Cutting an acyclic C₁₂H₁₄ non-Kekulé diradical into fragments: lower bounds in the extended Hubbard model

The molecule is C₁₂H₁₄, with the SMILES [CH2]C(=C)C(=C)C(=C)C(=C)C([CH2])=C. Its 12 carbons, numbered in that order, have one π orbital each, and the 11 bonds are 1–2–3, 4–5, 6–7, 8–9, 10–11, 2–4, 4–6, 6–8, 8–10 and 10–12. The Hamiltonian is H = −t Σ hᵢⱼ + U Σ nᵢ↑nᵢ↓ + V Σ (nᵢ − 1)(nⱼ − 1), where hᵢⱼ = Σσ (c†ᵢσ cⱼσ + h.c.) hops along a bond. Here t = 1, U = 6 and V = 1.5 on the bonds, so energies are in units of t.

We bound E₀, the lowest energy of this finite lattice model with 12 π electrons, using interacting pieces of at most six atoms.

Bounds are rounded outwards (lower ones down, upper ones up, after a tiny safety margin that can shift even round values). Gaps and percentages come from the printed numbers.

From above, the best determinant found, with Sᶻ = 1, gives −4.494 and a Lanczos vector of spin 1 over 853,776 determinants gives E₀ ≤ −5.512, with a hopping energy of −9.45. For a lower bound, put xᵢ = nᵢ − 1 and qᵢ = xᵢ²/2. Since Σxᵢ = 0, the on-site terms equal 6Σqᵢ. If H is cut into pieces, E₀ is at least the sum of their lowest eigenvalues, each taken over all electron numbers N and spins S (Anderson's bound).

Start with the connected triples. Each term is shared equally among those of the 15 pieces that contain it. Like pieces share a row.

piece | how many | N, S | energy ≥
−0.5(h₁₂ + h₂₃) + 3(q₁ + q₃) + 1.2q₂ + 0.75(x₁x₂ + x₂x₃) | 2 | 3, 1/2 | −0.75909
−0.5h₁₂ − 0.25h₂₄ + 3q₁ + 1.2q₂ + (6/7)q₄ + 0.75x₁x₂ + 0.375x₂x₄ | 4 | 3, 1/2 | −0.60674
−0.25h₂₄ − 0.5h₄₅ + 1.2q₂ + (6/7)q₄ + 3q₅ + 0.375x₂x₄ + 0.75x₄x₅ | 2 | 3, 1/2 | −0.64027
−0.25(h₂₄ + h₄₆) + 1.2q₂ + (6/7)(q₄ + q₆) + 0.375(x₂x₄ + x₄x₆) | 2 | 3, 1/2 | −0.42061
−(1/2)h₄₅ − (1/4)h₄₆ + (6/7)(q₄ + q₆) + 3q₅ + (3/4)x₄x₅ + (3/8)x₄x₆ | 4 | 3, 1/2 | −0.65462
−(1/4)(h₄₆ + h₆₈) + (6/7)(q₄ + q₆ + q₈) + (3/8)(x₄x₆ + x₆x₈) | 1 | 3, 1/2 | −0.44892

So E₀ ≥ −2×0.75909 − 4×0.60674 − 2×0.64027 − 2×0.42061 − 4×0.65462 − 0.44892 = −9.13430. The pieces' ground states disagree: ⟨h₄₆⟩ is 0.78 in {4, 5, 6} but 1.40 in {2, 4, 6} (the symmetry-averaged trial state has 0.57), and ⟨q₆⟩ is 0.049 in {4, 5, 6} but 0.170 in {4, 6, 8} (the trial state has 0.100). Moving a little of a term to the piece where it contributes the higher energy raises the sum.

The next table tunes the shares, then adds a free-electron piece that spans the whole graph (its minimum is −Σ|one-electron levels|), and then lets overlapping pieces trade terms Sᵢ·Sⱼ, xᵢxⱼ and longer hops that cancel in the sum. A piece that lies inside a larger one is dropped.

pieces | how many | atoms in each | equal | tuned | free piece | trades | gap/hopping energy | seconds
bonds | 11 | 2 | −14.822 | −14.314 | −10.700 | −10.700 | 55% | 0.8
stars (an atom and its neighbours) | 5 | 4 | −7.330 | −5.789 | −5.789 | −5.789 | 2.9% | 1.1
connected triples | 15 | 3 | −9.135 | −7.930 | −7.922 | −7.889 | 25% | 1.9
connected sets of four | 21 | 4 | −9.072 | −5.789 | −5.789 | −5.789 | 2.9% | 8.7
bonds with all their neighbours | 4 | 6 | −6.875 | −5.635 | −5.635 | −5.610 | 1.0% | 11

For the bonds with all their neighbours, the three steps remove 91%, 0% and 2% of the equal shares' gap.

Here is a whole certificate on the bonds with all their neighbours, with the shares from the column “trades” rounded. Copies are images under the symmetries of H. A piece's slack is its mean in the symmetry-averaged trial state less its bound.

piece | copies | N, S | energy ≥ | slack
−(h₁₂ + h₂₃) − 0.88h₂₄ − 0.56h₄₅ − 0.46h₄₆ + 6(q₁ + q₃) + 6.01q₂ + 4.31q₄ + 3.92q₅ + 0.01q₆ + 1.5(x₁x₂ + x₂x₃) + 1.44x₂x₄ + 0.37x₂x₅ − 0.18x₂x₆ + 1.82x₄x₅ + 0.16x₄x₆ − 0.28x₅x₆ + 0.16S₂·S₄ + 0.08S₂·S₅ + 0.17S₂·S₆ + 0.31S₄·S₅ + 0.13S₄·S₆ + 0.25S₅·S₆ | 2 | 5, 1/2 or 7, 1/2 | −2.112 | 0.011
−0.11h₂₄ − 0.01h₂₈ − 0.44h₄₅ − 0.26h₄₆ − 0.5h₆₇ − 0.28h₆₈ − 0.01q₂ + 1.67q₄ + 2.08q₅ + 2.99q₆ + 3q₇ + 0.02q₈ + 0.06x₂x₄ − 0.37x₂x₅ + 0.18x₂x₆ − 0.32x₄x₅ + 1.14x₄x₆ + 0.27x₄x₇ + 0.28x₅x₆ + 0.75x₆x₇ + 0.2x₆x₈ − 0.27x₇x₈ − 0.16S₂·S₄ − 0.08(S₂·S₅ + S₄·S₇) − 0.17S₂·S₆ − 0.31S₄·S₅ − 0.1S₄·S₆ − 0.25S₅·S₆ − 0.03S₆·S₈ + 0.08S₇·S₈ | 2 | 6, 1 | −0.683 | 0.033
−0.01(h₂₄ + h₈,₁₀) + 0.01(h₂₈ + h₄,₁₀) | 1 | free | −0.041 | 0.030

So E₀ ≥ −2×2.112 − 2×0.683 − 0.041 = −5.631. The slacks of all copies add up to 0.118, which is this certificate's gap up to rounding, and 56% of that lies in the piece on {2, 4, 5, 6, 7, 8} and its image. The best entry in the table of all the cuts gives −5.610 ≤ E₀ ≤ −5.512.